A one-particle bond with moving nuclei: (d, μ⁺, e⁻)

With rounded mass ratios and Coulomb forces alone, (d, μ⁺, e⁻) has masses 3700, 210 and 1 and charges 1, 1 and −1. In the 3D continuum (ħ = 1),
H = p₁²/7400 + p₂²/420 + p₃²/2 + 1/r₁₂ − 1/r₁₃ − 1/r₂₃.
E is the bottom of the spectrum at zero total momentum.

Final and intermediate bounds are rounded outwards (lower ones down, upper ones up) unless uncertified, with their coefficients and those of P rounded in the safe direction. The gap comes from the printed bounds.

1. Trial states. Any state's mean energy bounds E from above. With R = r₁₂, take ψ² = Rⁿ exp(−r₁₃ − r₂₃ − (b − 1)R). Integrating out particle 3 leaves R the weight (3 + 3R + R²)Rⁿ⁺²e^(−bR), and a factor 1/r₁₃ replaces the bracket by 3 + 3R. Below, the integrals are in units of n!/bⁿ⁺¹. By parts, ψ = e^(−F) has ⟨pᵢ²⟩ = ⟨∇ᵢ²F⟩/2. With ⟨1/r₂₃⟩ = ⟨1/r₁₃⟩, that gives ⟨p₃²⟩ = ⟨1/r₁₃⟩ and ⟨p₁²⟩ = ⟨p₂²⟩ = ⟨2/r₁₃ + 2(b − 1)/R − n/R²⟩/4. The kinetic energy is T = (155791/310800)⟨1/r₁₃⟩ + (2(b − 1)⟨1/R⟩ − n⟨1/R²⟩)/(621600/391), and the net attraction is V = 2⟨1/r₁₃⟩ − ⟨1/R⟩. The best dilation gives −V²/(4T). A scan up to n = 24 suggests the last of these:
n = 0, b = 1.1: the norm is 6/1.1² + 18/1.1³ + 24/1.1⁴ ≈ 34.87467, and ⟨1/r₁₃⟩ ≈ (6/1.1² + 18/1.1³)/34.87467 ≈ 0.529965 and ⟨1/R⟩ ≈ (3/1.1 + 6/1.1² + 6/1.1³)/34.87467 ≈ 0.349647.
So T ≤ 0.26570, V ≥ 0.71028 and E ≤ −0.71028²/(4·0.26570) ≤ −0.4746.
n = 8, b = 4.3: the norm is 270/4.3² + 2970/4.3³ + 11880/4.3⁴ ≈ 86.70671, and ⟨1/r₁₃⟩ ≈ (270/4.3² + 2970/4.3³)/86.70671 ≈ 0.599235, ⟨1/R⟩ ≈ (27/4.3 + 270/4.3² + 990/4.3³)/86.70671 ≈ 0.384437 and ⟨1/R²⟩ ≈ (3 + 27/4.3 + 90/4.3²)/86.70671 ≈ 0.163154.
So T ≤ 0.30115, V ≥ 0.81403 and E ≤ −0.81403²/(4·0.30115) ≤ −0.5500.
n = 24, b = 10.6: the norm is 1950/10.6² + 52650/10.6³ + 491400/10.6⁴ ≈ 100.484, and ⟨1/r₁₃⟩ ≈ (1950/10.6² + 52650/10.6³)/100.484 ≈ 0.61264, ⟨1/R⟩ ≈ (75/10.6 + 1950/10.6² + 17550/10.6³)/100.484 ≈ 0.38977 and ⟨1/R²⟩ ≈ (3 + 75/10.6 + 650/10.6²)/100.484 ≈ 0.15784.
So T ≤ 0.30942, V ≥ 0.83551 and E ≤ −0.83551²/(4·0.30942) ≤ −0.5640.

2. Fixed nuclei, from below. Dropping p₁² and p₂² can only lower E (Brattsev and Epstein). With r₁ and r₂ for r₁₃ and r₂₃, E is at least the least value of ε + 1/R, where ε is the lowest level of h = −∇²/2 − 1/r₁ − 1/r₂ with centres R apart. Put ξ = (r₁ + r₂)/R, η = (r₂ − r₁)/R, x = η² and ψ = (ξ + c)^σ·e^(−pξ)P(x), with σ = 2R/(2p) − 1. Then hψ/ψ + 2p²/R² = (GP/P − f)/(2r₁r₂), where y = 1/(ξ + c),
f = σ[2pc + σ + 1 − 2(p(c² − 1) + cσ)y + (σ − 1)(c² − 1)y²] and GP = (1 − x)(p²P − 2P′ − 4xP″) + 4xP′.
By Barta's inequality, P > 0 and GP ≥ P·max f prove that h is at least −2p²/R². P comes from the power series, and a polynomial is nonnegative on [0, 1] if its coefficients' running sums are.
R = 1.6, p = 1.25: σ = 3.2/2.5 − 1 = 0.28, and c = 0.9 gives f ≤ 0.989 − 0.008y + 0.039y² ≤ 0.996 for 0 < y ≤ 1/1.9. P = 1 + 0.283x + 0.024x² has GP − 0.996P = 0.0005 + 0.0078195x + 0.0514085x² − 0.0375x³ ≥ 0. So R²ε ≥ −3.125.
R = 3.7, p = 2.38: σ = 7.4/4.76 − 1 ≈ 0.55462, and c = 0.895 gives f ≤ 3.226 − 0.025y + 0.050y² ≤ 3.227 for 0 < y ≤ 1/1.895. P = 1 + 1.218x + 0.384x² + 0.057x³ has GP − 3.227P = 0.0014 + 0.0043532x + 0.0067224x² + 0.3578022x³ − 0.3228708x⁴ ≥ 0. So R²ε ≥ −11.3288.
R = 8.5, p = 4.78: σ = 17/9.56 − 1 ≈ 0.77824, and c = 0.9 gives f ≤ 8.080 + 0.324y + 0.033y² ≤ 8.260 for 0 < y ≤ 1/1.9. P = 1 + 7.29x + 10.6x² + 6.67x³ + 2.41x⁴ has GP − 8.260P = 0.0084 + 0.041036x − 0.027796x² + 0.291588x³ + 56.279216x⁴ − 55.064644x⁵ ≥ 0. So R²ε ≥ −45.6968.

3. Between those distances. R²ε is concave, since in units of R the operator R²h is linear in R. So it lies above its chords, and for U = ε + 1/R:
R ≤ 0.73: the united atom gives R²ε ≥ −2R², and U ≥ −0.631.
0.73 to 1.6: R²ε ≥ 0.662 − 2.367R, so U ≥ 0.662/R² − 1.367/R ≥ −0.706, with the minimum at R ≈ 0.969.
1.6 to 3.7: R²ε ≥ 3.126 − 3.907R, so U ≥ 3.126/R² − 2.907/R ≥ −0.676, with the minimum at R ≈ 2.15.
3.7 to 8.5: R²ε ≥ 15.163 − 7.16R, so U ≥ 15.163/R² − 6.16/R ≥ −0.626, with the minimum at R ≈ 4.92.
R ≥ 8.5: ε rises with R (Lieb and Simon), so U ≥ −45.6968/8.5² ≥ −0.633.
So E ≥ −0.706.

Result: −0.706 ≤ E ≤ −0.5640. The gap is 25.2% of the trial state's total binding, 0.5640. The continuum starts with the atom of particles 1 and 3, at −(3700/3701)·1²/2 = −1850/3701. So the system is bound by at least 0.0641, which the state with n = 0 fails to prove. The exact fixed-nucleus curve, which guided each R and p, would give −0.603 as the lower bound (uncertified).